A one-dimensional mixture of three Bose gases with contact repulsion

Spinless particles fill an infinite line, with ħ = 1, total density 1 and pair potentials λc δ(x − x′). We bound the ground-state energy per particle, E, at λ = 0.02, 0.1, 1 and 5.

Species | Density | Mass | c with A | c with B | c with C
A (boson) | 0.2 | 1 | 3 | 3 | 1
B (boson) | 0.2 | 1 | 3 | 6 | 3
C (boson) | 0.6 | 1 | 1 | 3 | 5

Bounds on E and e(γ) are rounded outwards (lower ones down, upper ones up). Gaps come from the printed numbers.

A Lieb–Liniger gas of density n, inverse mass μ and coupling g has the energy density μn³e(γ)/2, with γ = g/(μn). Here e rises from γ at weak coupling to π²/3, and is enclosed from its integral equation, at the unrounded γ. The lowest state of any symmetry is bosonic, so this is a lower bound for any set of species that share μ and g. Split H into such pieces, where the μ's of those that hold a species add to at most its 1/mass, and the g's of those that hold a pair to at most its λc. The pieces' energies add to a lower bound.

λ | Piece | n | μ | g | γ | e(γ) ≥ | Energy
0.02 | ABC | 1 | 0.23 | 0.02 | 0.0870 | 0.07656 | 0.008804
0.02 | AB | 0.4 | 0.32 | 0.04 | 0.313 | 0.2446 | 0.002505
0.02 | BC | 0.8 | 0.38 | 0.04 | 0.132 | 0.1124 | 0.010934
0.02 | B | 0.2 | 0.07 | 0.02 | 1.43 | 0.8327 | 0.000233
0.02 | C | 0.6 | 0.39 | 0.04 | 0.171 | 0.1428 | 0.006015
So E ≥ 0.02849.
0.1 | ABC | 1 | 0.26 | 0.1 | 0.385 | 0.2928 | 0.03806
0.1 | AB | 0.4 | 0.34 | 0.2 | 1.47 | 0.8502 | 0.00925
0.1 | BC | 0.8 | 0.37 | 0.2 | 0.676 | 0.4691 | 0.04443
0.1 | B | 0.2 | 0.03 | 0.1 | 16.7 | 2.630 | 0.00032
0.1 | C | 0.6 | 0.37 | 0.2 | 0.901 | 0.5896 | 0.02356
So E ≥ 0.1156.
1 | ABC | 1 | 0.33 | 1 | 3.03 | 1.359 | 0.2242
1 | AB | 0.4 | 0.23 | 1.5 | 16.3 | 2.618 | 0.0193
1 | BC | 0.8 | 0.44 | 2 | 5.68 | 1.874 | 0.2111
1 | A | 0.2 | 0.44 | 0.5 | 5.68 | 1.874 | 0.0033
1 | C | 0.6 | 0.23 | 2 | 14.5 | 2.551 | 0.0634
So E ≥ 0.521. Unused coupling: AB 0.5, BB 1.5.
5 | ABC | 1 | 0.63 | 5 | 7.94 | 2.140 | 0.6741
5 | BC | 0.8 | 0.37 | 10 | 33.8 | 2.933 | 0.2778
5 | A | 0.2 | 0.37 | 10 | 135 | 3.194 | 0.0047
So E ≥ 0.956. Unused coupling: AB 10, BB 15, CC 10.

From above, a group of species shares one Lieb–Liniger wavefunction, with μ averaged over its particles and g over its pairs. Groups that overlap are independent, and add the mean field λc n n′ for each two of their species. Separate domains divide the line; n is then the density inside one, and its energy is weighted by its share.

λ | Group | Domain (share) | n | μ | g | γ | e(γ) ≤ | Energy
0.02 | AB | 1 (1) | 0.4 | 1 | 0.075 | 0.188 | 0.1554 | 0.004973
0.02 | C | 1 (1) | 0.6 | 1 | 0.1 | 0.167 | 0.1396 | 0.015077
Mean field adds 0.009600, so E ≤ 0.02965.
0.1 | A | 1 (1) | 0.2 | 1 | 0.3 | 1.50 | 0.8624 | 0.00345
0.1 | BC | 1 (1) | 0.8 | 1 | 0.43125 | 0.539 | 0.3898 | 0.09979
Mean field adds 0.02400, so E ≤ 0.1273.
1 | A | 1 (0.76) | 5/19 | 1 | 3 | 11.4 | 2.401 | 0.0166
1 | C | 1 (0.76) | 15/19 | 1 | 5 | 6.33 | 1.963 | 0.3670
1 | B | 2 (0.24) | 5/6 | 1 | 6 | 7.20 | 2.065 | 0.1434
Mean field adds 0.1579, so E ≤ 0.685.
5 | ABC | 1 (1) | 1 | 1 | 16.8 | 16.8 | 2.636 | 1.3180
So E ≤ 1.318.

Method | λ = 0.02 | λ = 0.1 | λ = 1 | λ = 5
E ≥, pieces of one species (0.08 s per λ) | 0.01772 | 0.0687 | 0.257 | 0.348
E ≥, pieces of up to two species (0.06 s) | 0.02775 | 0.1121 | 0.485 | 0.755
E ≥, pieces of up to three species (0.06 s) | 0.02849 | 0.1156 | 0.521 | 0.956
E ≤, all independent | 0.02973 | 0.1288 | 0.858 | 3.349
E ≤, one group | 0.03006 | 0.1304 | 0.722 | 1.318
E ≤, all apart | 0.04142 | 0.1741 | 0.852 | 1.393
E ≤, best grouping | 0.02965 | 0.1273 | 0.685 | 1.318
best gap/upper bound | 3.9% | 9.2% | 24% | 27%